Sturmian bounds for LiHe₂H₃⁹⁺ as a piece of the square lattice

Nuclei 1–6, of charges 1, 1, 3, 1, 2, 2, are fixed in the xy plane at (0,0), (1,0), (1,1), (2,1), (3,1) and (3,2), in units of 0.5. An electron in ℝ³, at distances r₁, …, r₆ from them, has H = −½Δ − 1/r₁ − 1/r₂ − 3/r₃ − 1/r₄ − 2/r₅ − 2/r₆ in atomic units. We enclose its ground energy E.

Bounds are rounded outwards (lower ones down, upper ones up), and the ratios Mv/v up for E's lower bound and down for its upper one. Gaps and percentages of −E come from the printed bounds.

The point group is Cs, and no two sites are equivalent. The table gives the distances Rᵢⱼ, the potential of the other charges Zⱼ, and ⟨H⟩ (rounded up) in each nucleus's own 1s orbital. Distances, overlaps and matrices are shown rounded, but used unrounded.
site | to 1 | to 2 | to 3 | to 4 | to 5 | to 6 | Σ Zⱼ/Rᵢⱼ | 1s energy
1 | 0 | 0.5 | 0.707 | 1.12 | 1.58 | 1.80 | 9.51 | −6.72
2 | 0.5 | 0 | 0.5 | 0.707 | 1.12 | 1.41 | 12.6 | −7.50
3 | 0.707 | 0.5 | 0 | 0.5 | 1 | 1.12 | 9.20 | −13.1
4 | 1.12 | 0.707 | 0.5 | 0 | 0.5 | 0.707 | 15.1 | −8.15
5 | 1.58 | 1.12 | 1 | 0.5 | 0 | 0.5 | 10.5 | −10.7
6 | 1.80 | 1.41 | 1.12 | 0.707 | 0.5 | 0 | 9.36 | −9.96
Site 3 gives E ≤ −13.1, and merging all 10 units of charge gives E ≥ −50.

In the inner product of −½Δ + k²/2, k/rᵢ = Σₙ Pᵢₙ/n, where Pᵢₙ projects on the n² Sturmians of shell n about site i (hydrogen orbitals, all with exponent k). So H ≥ −k²/2 exactly when K = Σ ZᵢPᵢₙ/n is at most k (Birman–Schwinger). Past shell N, replacing 1/n by 1/(N+1) raises K and gives a lower bound on E, while replacing it by 0 gives an upper bound. As Σₙ Pᵢₙ = 1, either leaves a finite matrix.

For N = 1, K ≤ 5 + ½Σ ZᵢPᵢ₁, and that sum's nonzero eigenvalues are those of Mᵢⱼ = S(Rᵢⱼ)Zⱼ, with the overlap S(R) = (1+kR)e^(−kR). For a positive v, the top one lies between the least and greatest (Mv)ᵢ/vᵢ (Collatz–Wielandt). At k = 6.6, S(0.5) = 0.159, S(0.707) = 0.053, S(1) = 0.010, S(1.12) = 0.0052, S(1.41) = 0.00091 and the rest are under 0.0005. Here are M and a v:
M | 1 | 2 | 3 | 4 | 5 | 6 | v | Mv/v
1 | 1 | 0.159 | 0.160 | 0.005 | 0.001 | <0.001 | 1 | 1.645
2 | 0.159 | 1 | 0.476 | 0.053 | 0.010 | 0.002 | 1 | 2.652
3 | 0.053 | 0.159 | 3 | 0.159 | 0.021 | 0.010 | 3 | 3.134
4 | 0.005 | 0.053 | 0.476 | 1 | 0.317 | 0.107 | 1 | 2.910
5 | <0.001 | 0.005 | 0.031 | 0.159 | 2 | 0.317 | 1 | 2.575
6 | <0.001 | 0.001 | 0.016 | 0.053 | 0.317 | 2 | 1 | 2.419
So K ≤ 5 + 3.134/2 ≤ 6.6, and E ≥ −21.78.
For the upper bound, K ≥ Σ ZᵢPᵢ₁. At k = 3.8, S(0.5) = 0.434, S(0.707) = 0.251, S(1) = 0.107, S(1.12) = 0.075, S(1.41) = 0.030, S(1.58) = 0.017 and S(1.80) = 0.0083. Here are M and a v:
M | 1 | 2 | 3 | 4 | 5 | 6 | v | Mv/v
1 | 1 | 0.434 | 0.753 | 0.075 | 0.034 | 0.017 | 2 | 4.784
2 | 0.434 | 1 | 1.301 | 0.251 | 0.150 | 0.059 | 4 | 4.002
3 | 0.251 | 0.434 | 3 | 0.434 | 0.215 | 0.150 | 7 | 3.816
4 | 0.075 | 0.251 | 1.301 | 1 | 0.867 | 0.502 | 5 | 4.047
5 | 0.017 | 0.075 | 0.322 | 0.434 | 2 | 0.867 | 4 | 3.840
6 | 0.008 | 0.030 | 0.225 | 0.251 | 0.867 | 2 | 3 | 4.144
So K reaches 3.816 ≥ 3.8, and E ≤ −7.22.

More shells, with k tuned, give these bounds in interval arithmetic. Only functions invariant under Cs are needed, as the ground state is positive.
N | functions | tail 10/(N+1) | lower | upper | gap/(−E) | time
1 | 6 | 5 | −21.5 | −7.4 | 101% | 40 ms
2 | 24 | 10/3 | −15.9 | −10.4 | 39% | 30 ms
3 | 60 | 5/2 | −14.6 | −12.4 | 16% | 30 ms
4 | 120 | 2 | −14.19 | −13.38 | 5.8% | 30 ms
6 | 336 | 10/7 | −14.03 | −13.81 | 1.6% | 0.1 s
8 | 720 | 10/9 | −13.989 | −13.901 | 0.63% | 0.5 s
11 | 1716 | 5/6 | −13.971 | −13.934 | 0.27% | 2.8 s
From N = 6 to 11 the gap falls like N^−2.9. The upper bound passes site 3's −13.1 by N = 4. An uncertified Ritz calculation in 321 Gaussians gives −13.956.

A cut only misprices the weight beyond it. Here, uncertified, are the N = 11 trial state's weights ⟨Pᵢₙ⟩ in percent, the Gaussians' ⟨1/rᵢ⟩ = −∂E/∂Zᵢ, and the same derivative of the N = 2 lower bound.
site | n=1 | 2 | 3 | 4 | 5 | n>5 | ⟨1/rᵢ⟩ | at N=2
1 | 3.4 | 17.9 | 34.2 | 24.9 | 9.6 | 10.0 | 1.19 | 1.76
2 | 16.5 | 40.2 | 28.9 | 7.5 | 3.1 | 3.8 | 1.77 | 2.25
3 | 60.4 | 25.3 | 8.8 | 3.6 | 0.9 | 1.0 | 2.79 | 4.32
4 | 38.1 | 39.0 | 17.8 | 1.7 | 1.3 | 2.1 | 2.31 | 2.37
5 | 13.0 | 22.6 | 26.6 | 20.6 | 8.0 | 9.2 | 1.47 | 1.78
6 | 6.6 | 16.6 | 25.6 | 24.1 | 13.4 | 13.7 | 1.21 | 1.69
So ⟨−½Δ⟩ ≈ −13.96 + 1.19 + 1.77 + 3×2.79 + 2.31 + 2×1.47 + 2×1.21 ≈ 5.0. Cutting only some sites from 8 shells to 2 drops the lower bound from −13.99 to −14.60 for {6} (4.4% of −E), −14.43 for {5} (3.2%), −14.21 for {1} (1.6%), −14.09 for {3} (0.72%), −14.07 for {2} (0.57%) and −14.03 for {4} (0.29%).